An organic radical with 5 nuclei, in a field

An electron spin 1/2 has H = 50 Sᶻ + Σ A S·I (model values, MHz) with 1 × ²H (I = 1, A = 15) and 4 × ¹H (I = 1/2, A = 6). Bound the lowest energy E at M = Sᶻ + Σ Iᶻ = −3/2, 1/2 and 3/2.

Bounds are rounded outwards (lower ones down, upper ones up), and the pieces' minima and the coefficients in Hψ/ψ are rounded down. Gains and percentages come from the printed bounds.

A star of bonds has no sign problem, so by Perron–Frobenius each group's total spin K is maximal in the lowest state, K = (1, 2). Give each a piece A S·K + βSᶻ − μm, with m = Sᶻ + Kᶻ. These sum to H − μM if Σβ = 50 + μ, and then E ≥ μM + the sum of their minima. Their lower Breit–Rabi levels are −A/4 − μm − ½√(A²(K+½)² + 2Aβm + β²), or AK/2 ± β/2 − μm in the stretched states m = ±(K+½). With μ = 0, β = (35, 15) gives E ≥ −27.500 − 14.917 = −42.417 at every M.

Barta's bound is E ≥ min Hψ/ψ for any ψ > 0, with the off-diagonal elements made negative. View a group as 2K qubits with n up, and take ψ = Π zⁿ. To the diagonal energy, flip-flops add −Σ|A|z(2K − n)/2 with the electron up, and −Σ|A|n/(2z) with it down.

M = −3/2. The basis state Sᶻ = −1/2, Kᶻ = (1, −2) gives E ≤ −(50 + 15×1 − 6×2)/2 = −26.5. With μ = −5.6 the minima are:
  A = 15, β = 24.4, at m = −1/2: −3.75 − 2.8 − ½√(22.5² − 366 + 24.4²) ≥ −20.112
  A = 6, β = 20, at m = −3/2: −1.5 − 8.4 − ½√(15² − 360 + 20²) ≥ −18.040
So E ≥ −20.112 − 18.040 + 8.4 = −29.752. With z = (2.8, 0.42), Hψ/ψ is at least:
  electron up, Σn = 1: −35.54 + 28.5n₁ + 4.26n₂, least at (0, 1): −31.28
  electron down, Σn = 2: −11.5 − 10.179n₁ − 10.143n₂, least at (2, 0): −31.858
So E ≥ −31.858 by Barta. Diagonalizing 5 states certifies [−29.3001, −29.3000], with ⟨Kᶻ⟩ ≈ (0.82, −1.88).

M = 1/2. The basis state Sᶻ = −1/2, Kᶻ = (1, 0) gives E ≤ −(50 + 15×1)/2 = −32.5. With μ = −2.6 the minima are:
  A = 15, β = 23, at m = 1/2: −3.75 + 1.3 − ½√(22.5² + 345 + 23²) ≥ −21.026
  A = 6, β = 24.4, at m = −1/2: −1.5 − 1.3 − ½√(15² − 146.4 + 24.4²) ≥ −15.781
So E ≥ −21.026 − 15.781 − 1.3 = −38.107. With z = (3.08, 4.35), Hψ/ψ is at least:
  electron up, Σn = 3: −86.9 + 30.6n₁ + 16.05n₂, least at (0, 3): −38.75
  electron down, Σn = 4: −11.5 − 9.936n₁ − 3.69n₂, least at (2, 2): −38.752
So E ≥ −38.752 by Barta. Diagonalizing 6 states certifies [−35.5529, −35.5528], with ⟨Kᶻ⟩ ≈ (0.88, 0.06).

M = 3/2. The basis state Sᶻ = −1/2, Kᶻ = (1, 1) gives E ≤ −(50 + 15×1 + 6×1)/2 = −35.5. With μ = −2 the minima are:
  A = 15, β = 29, at m = 1/2: −3.75 + 1 − ½√(22.5² + 435 + 29²) ≥ −23.859
  A = 6, β = 19, at m = 3/2: −1.5 + 3 − ½√(15² + 342 + 19²) ≥ −13.732
So E ≥ −23.859 − 13.732 − 3 = −40.591. With z = (4.2, 12), Hψ/ψ is at least:
  electron up, Σn = 4: −195.5 + 39n₁ + 39n₂, least at (2, 2): −39.5
  electron down, Σn = 5: −11.5 − 9.286n₁ − 3.25n₂, least at (2, 3): −39.822
So E ≥ −39.822 by Barta. Diagonalizing 5 states certifies [−38.1580, −38.1579], with ⟨Kᶻ⟩ ≈ (0.93, 1.03).

Each bound's distance from the upper end of E's enclosure, relative to that end's gain below the basis state. The last two bounds optimize a log ψ that is quadratic in the n's:
M | gain | pieces | Barta | quadratic, lower | quadratic, upper
−3/2 | 2.8 | 16% | 91% | −29.3001 (<0.01%) | −29.3000 (<0.01%)
1/2 | 3.0528 | 84% | 105% | −35.84 (9.4%) | −35.5496 (0.10%)
3/2 | 2.6579 | 92% | 63% | −38.1580 (<0.01%) | −38.1579 (<0.01%)